Ground-state conditions on ⟨Z⟩ for the mixed-field Ising antiferromagnet on a modulated diamond lattice, J = (1, 0.5), g = 2, h = 3

Spins 1/2 with Pauli matrices X, Y, Z sit on an infinite diamond lattice with a periodic pattern of couplings. Its 3D cell has eight sites (A1 to A8), and A7(0,−1,0) is A7 shifted by (0,−1,0) cells. Each cell's 16 bonds form two symmetry classes:
class 1, J₁ = 1: A1–A3, A2–A4, A5–A8, A6–A7 (making dimers)
class 2, J₂ = 0.5: A1–A2, A1–A7(0,−1,0), A1–A8(−1,0,0), A2–A5, A2–A6(0,0,1), A3–A4(−1,0,0), A3–A5(−1,0,−1), A3–A6, A4–A7, A4–A8(0,1,0), A5–A7(0,−1,1), A6–A8(−1,1,−1) (making a connected net)
H = Σ J ZᵢZⱼ − h Σ Xᵢ − g Σ Zᵢ counts each bond once, with g = 2 and h = 3. Bound m, the mean of ⟨Z⟩ over the sites, from both sides, for every periodic state that has the least energy per site, e.

Bounds and ranges are rounded outwards (lower ends down, upper ends up). Widths and percentages come from the printed numbers.

Let z₁, z₂ be the means of ⟨ZZ⟩ over each class, x that of ⟨X⟩ over the sites and m that of ⟨Z⟩ over the sites. Then e = 0.5 z₁ + 0.75 z₂ − 3x − 2m. A ground state is stationary, ⟨[H, O]⟩ = 0 for any local O. It is also stable, ⟨P†[H, P]⟩ ≥ 0, as no local operator P can lower its energy (Bratteli–Kishimoto–Robinson). Both conditions are linear in the state, so they survive averaging over symmetries.

Call A1 site 0 and its neighbours A3, A2, A7(0,−1,0), A8(−1,0,0) sites 1 to 4. Then
  [H, Z₀]/2i = 3Y₀
  [H, Y₀]/2i = 2X₀ − 3Z₀ − X₀Z₁ − 0.5 X₀Z₂ − 0.5 X₀Z₃ − 0.5 X₀Z₄
For P = aZ₀ + ibY₀, stability reads a²(3x) + 2ab(3) + b²(2m + 3x − z₁ − 1.5 z₂) ≥ 0 for all real a and b. In particular a = ±b gives 6x + 2m − z₁ − 1.5 z₂ + 6 ≥ 0 and 6x + 2m − z₁ − 1.5 z₂ − 6 ≥ 0.
Stationarity of Y₀Z₁, with equivalent strings merged, is
  −x + 2⟨X₀Z₁⟩ + 3⟨Y₀Y₁⟩ − 3z₁ − 1.5 ⟨X₀Z₁Z₂⟩ = 0.

Any state bounds e from above. These repeat a unit along the given cell vectors, perhaps with commuting or disjoint gates on top, so that interval arithmetic can evaluate them on the infinite lattice.
optimized unit | repeated by | e ≤
eight unentangled spins | (1,0,0) (0,1,0) (0,0,1) | −3.3571
eight spins with 16 commuting gates exp(−iθSᶻSᶻ), one a bond, in local axes | (1,0,0) (0,1,0) (0,0,1) | −3.4076
one 16-site cluster | (1,1,0) (1,0,1) (0,1,1) | −3.3966
one 16-site cluster joined by four 4-site gates | (1,0,0) (0,1,1) (0,1,−1) | −3.4068

The matrix ⟨P†Q⟩ over any list of operators is positive semidefinite in every state. A ground state averaged over symmetries keeps its energy, so entries can be equated under translations and 24 point operations, and many vanish or coincide by spin symmetries and time reversal. Optimizing over the remaining entries, or moments, is a semidefinite program, whose dual certificate is verified in interval arithmetic. The list is centred on A1, with 1 included, and reach is the sum of an operator's sites' distances from the centre, in bonds. This positivity uses X, Y, Z to reach 1 (15); H's own bond strings to reach 1 (4); other Pauli strings on bonds to reach 1 (32); products of spins two steps apart to reach 2 (162). Stability uses X, Y, Z to reach 1 (15); bond strings to reach 1 (36). The equations come from those short products O of two listed operators whose commutator needs no new moment. Each row minimizes and maximizes m, and also e where no trial energy is assumed.
row | constraints | moments | equations | m | width, of the possible 2 | e | seconds for m
1 | positivity, and e at most the unentangled state's | 1353 | 0 | 0.201 to 0.461 | 13% | ≥ −3.4099 | 5
2 | positivity, and e at most the best trial state's | 1353 | 0 | 0.305 to 0.360 | 2.8% | ≥ −3.4099 | 6
3 | positivity and stationarity, with no trial state | 1353 | 51 | −0.794 to 0.334 | 56% | −3.4099 to 4.2066 | 3
4 | row 3, and stability for P on one site | 1353 | 51 | 0.321 to 0.334 | 0.65% | −3.4099 to −3.3569 | 5
5 | row 3, and stability for sums of one-site operators | 1353 | 51 | 0.331 to 0.334 | 0.15% | −3.4099 to −3.4059 | 6
6 | row 5, with bond strings in those sums | 1353 | 51 | 0.332 to 0.334 | 0.10% | −3.4099 to −3.4088 | 7
7 | row 6 without stationarity | 1353 | 0 | 0.331 to 0.334 | 0.15% | −3.4099 to −3.4088 | 7
8 | row 6, and e at most the best trial state's | 1353 | 51 | 0.332 to 0.334 | 0.10% | ≥ −3.4099 | 8
9 | row 8 with longer lists | 3433 | 239 | 0.332 to 0.333 | 0.050% | ≥ −3.4096 | 64

Row 9 takes X, Y, Z to reach 2 (51); H's own bond strings to reach 5 (52) for positivity and X, Y, Z to reach 2 (51) for stability. The trial energy alone (row 2) leaves a window of 0.055, stability and stationarity alone (row 6) leave 0.002, and together (row 8) they leave 0.002. With no wavefunction at all, the conditions prove e ≤ −3.4088, which beats every trial state here.

The rows' certificates aren't printed. Row 9 gives the best lower bound on e, and row 6 the best upper one. So −3.4096 ≤ e ≤ −3.4088. Diagonalizing 16 sites with periods (1,0,0) (0,1,1) (0,1,−1) gives an uncertified −3.4105, which the lower bound rules out for the infinite lattice.
The result is 0.332 ≤ m ≤ 0.333, from row 9. The unentangled state has 0.351, which is ruled out, and the best trial state has 0.334, which is ruled out. Row 8 also bounds other symmetry-averaged means:
mean | proved range
z₁ | −0.010 to −0.005
z₂ | 0.045 to 0.051
x | 0.924 to 0.926
ZZ on A1–A4 (2 steps apart) | 0.119 to 0.130
ZZ on A1–A5 (2 steps apart) | 0.112 to 0.125
ZZ on A1–A7 (3 steps apart) | 0.088 to 0.122

At other fields, row 6 needs no trial state to give:
h | m | e | width of e's range, relative to its lower end
1 | 0.325 to 0.464 | −1.6718 to −1.6351 | 2.2%
2 | 0.385 to 0.392 | −2.5026 to −2.4990 | 0.14%
4 | 0.288 to 0.289 | −4.3466 to −4.3461 | 0.012%
5 | 0.253 to 0.254 | −5.3003 to −5.3000 | 0.0057%
7 | 0.204 to 0.205 | −7.2369 to −7.2367 | 0.0028%